Ground state of a quantum graph with four independent loops and five Dirichlet ends

The wires are AB, AC, AD, BD, CF, CK, DE, EG, EH, FI, GH, GJ, HJ, IK, BO, FO, IO, JO, KO of length 1. On each, the Hamiltonian is −d²/dx². At an end marked O, ψ = 0. At the vertices A to K, ψ is continuous and its outgoing slopes add up to zero. Bound the lowest level λ₁.

Bounds are rounded outwards (lower ones down, upper ones up), and the tabulated energies are rounded up. Gaps come from the printed bounds.

The total length is 19, and every point has two routes to O that share no wire, so rearrangement onto an interval gives λ₁ ≥ π²/361 ≥ 0.0273.

The torsion function w solves −w″ = 1. Its vertex values, named after the vertices, obey Σ(own − neighbour's)/ℓ = Σℓ/2, summed over a vertex's wires, of lengths ℓ:

6A − 2B − 2C − 2D = 3
−2A + 6B − 2D = 3
−2A + 6C − 2F − 2K = 3
−2A − 2B + 6D − 2E = 3
−2D + 6E − 2G − 2H = 3
−2C + 6F − 2I = 3
−2E + 6G − 2H − 2J = 3
−2E − 2G + 6H − 2J = 3
−2F + 6I − 2K = 3
−2G − 2H + 6J = 3
−2C − 2I + 6K = 3

So (A, B, C, D, E, F, G, H, I, J, K) = (615, 499, 464, 705, 824, 300, 795, 795, 259, 589, 300)/118.

wire | ℓ | w, with x from the first end | maximum | ∫w | ∫w²
AB | 1 | 615/118 − 57x/118 − x²/2 | 5.212 at A | 4.804 | 23.16
AC | 1 | 615/118 − 46x/59 − x²/2 | 5.212 at A | 4.655 | 21.81
AD | 1 | 615/118 + 149x/118 − x²/2 | 5.975 at D | 5.677 | 32.27
BD | 1 | 499/118 + 265x/118 − x²/2 | 5.975 at D | 5.185 | 27.14
CF | 1 | 232/59 − 105x/118 − x²/2 | 3.932 at C | 3.321 | 11.19
CK | 1 | 232/59 − 105x/118 − x²/2 | 3.932 at C | 3.321 | 11.19
DE | 1 | 705/118 + 89x/59 − x²/2 | 6.983 at E | 6.562 | 43.15
EG | 1 | 412/59 + 15x/59 − x²/2 | 7.015 at x = 15/59 | 6.944 | 48.22
EH | 1 | 412/59 + 15x/59 − x²/2 | 7.015 at x = 15/59 | 6.944 | 48.22
FI | 1 | 150/59 + 9x/59 − x²/2 | 2.554 at x = 9/59 | 2.452 | 6.02
GH | 1 | 795/118 + x/2 − x²/2 | 6.862 at x = 1/2 | 6.821 | 46.52
GJ | 1 | 795/118 − 147x/118 − x²/2 | 6.737 at G | 5.948 | 35.63
HJ | 1 | 795/118 − 147x/118 − x²/2 | 6.737 at H | 5.948 | 35.63
IK | 1 | 259/118 + 50x/59 − x²/2 | 2.554 at x = 50/59 | 2.452 | 6.02
BO | 1 | 499/118 − 220x/59 − x²/2 | 4.229 at B | 2.198 | 6.32
FO | 1 | 150/59 − 241x/118 − x²/2 | 2.542 at F | 1.355 | 2.37
IO | 1 | 259/118 − 100x/59 − x²/2 | 2.195 at I | 1.181 | 1.80
JO | 1 | 589/118 − 265x/59 − x²/2 | 4.992 at J | 2.579 | 8.73
KO | 1 | 150/59 − 241x/118 − x²/2 | 2.542 at K | 1.355 | 2.37

For a positive function, the least value of −w″/w is a lower bound (Barta), so λ₁ ≥ 1/max w ≥ 0.1425. As a trial state, w gives λ₁ ≤ ∫w/∫w² ≈ 79.70/417.8, at most 0.1908.

Grounding one more vertex (ψ = 0 there) gives a lowest level of at most λ₂. The new torsion function peaks at 41/8 for A, 5.341 for B, 49/8 for C, 31/8 for D, 3.029 for E, 6.694 for F, 3.661 for G, 3.661 for H, 6.823 for I, 4.244 for J and 6.694 for K. With E grounded it has A = 135/46, B = 51/23, C = 66/23, D = 51/23, F = 48/23, G = 3/2, H = 3/2, I = 87/46, J = 3/2, K = 48/23 and peaks on AC, so Barta gives λ₂ ≥ 0.330.

With more digits, the energy of w is 79.6977/417.773 ≈ 0.190768, and its variance is 19/417.773 − 0.190768² ≈ 0.009087. Temple's bound is 0.190768 − 0.009087/(0.33 − 0.190768), so λ₁ ≥ 0.1255, no better than Barta's 0.1425. Each further step solves −v″ = w and replaces w by v. The table gives its energy and variance, and Temple's bound both with λ₂ ≥ 0.33 and with λ₂ ≥ 0.467, which an exact count of levels proves.

step | upper | variance | lower, with 0.33 | with 0.467 | smaller gap/upper | time so far
1 | 0.1908 | 0.009087 | 0.1255 | 0.1578 | 17% | <1 ms
2 | 0.1795 | 0.000495 | 0.1762 | 0.1777 | 1.0% | 3 ms
3 | 0.178164 | 6.3×10⁻⁵ | 0.17774 | 0.17794 | 0.13% | 5 ms
4 | 0.1779814 | 8.8×10⁻⁶ | 0.177923 | 0.177950 | 0.018% | 7 ms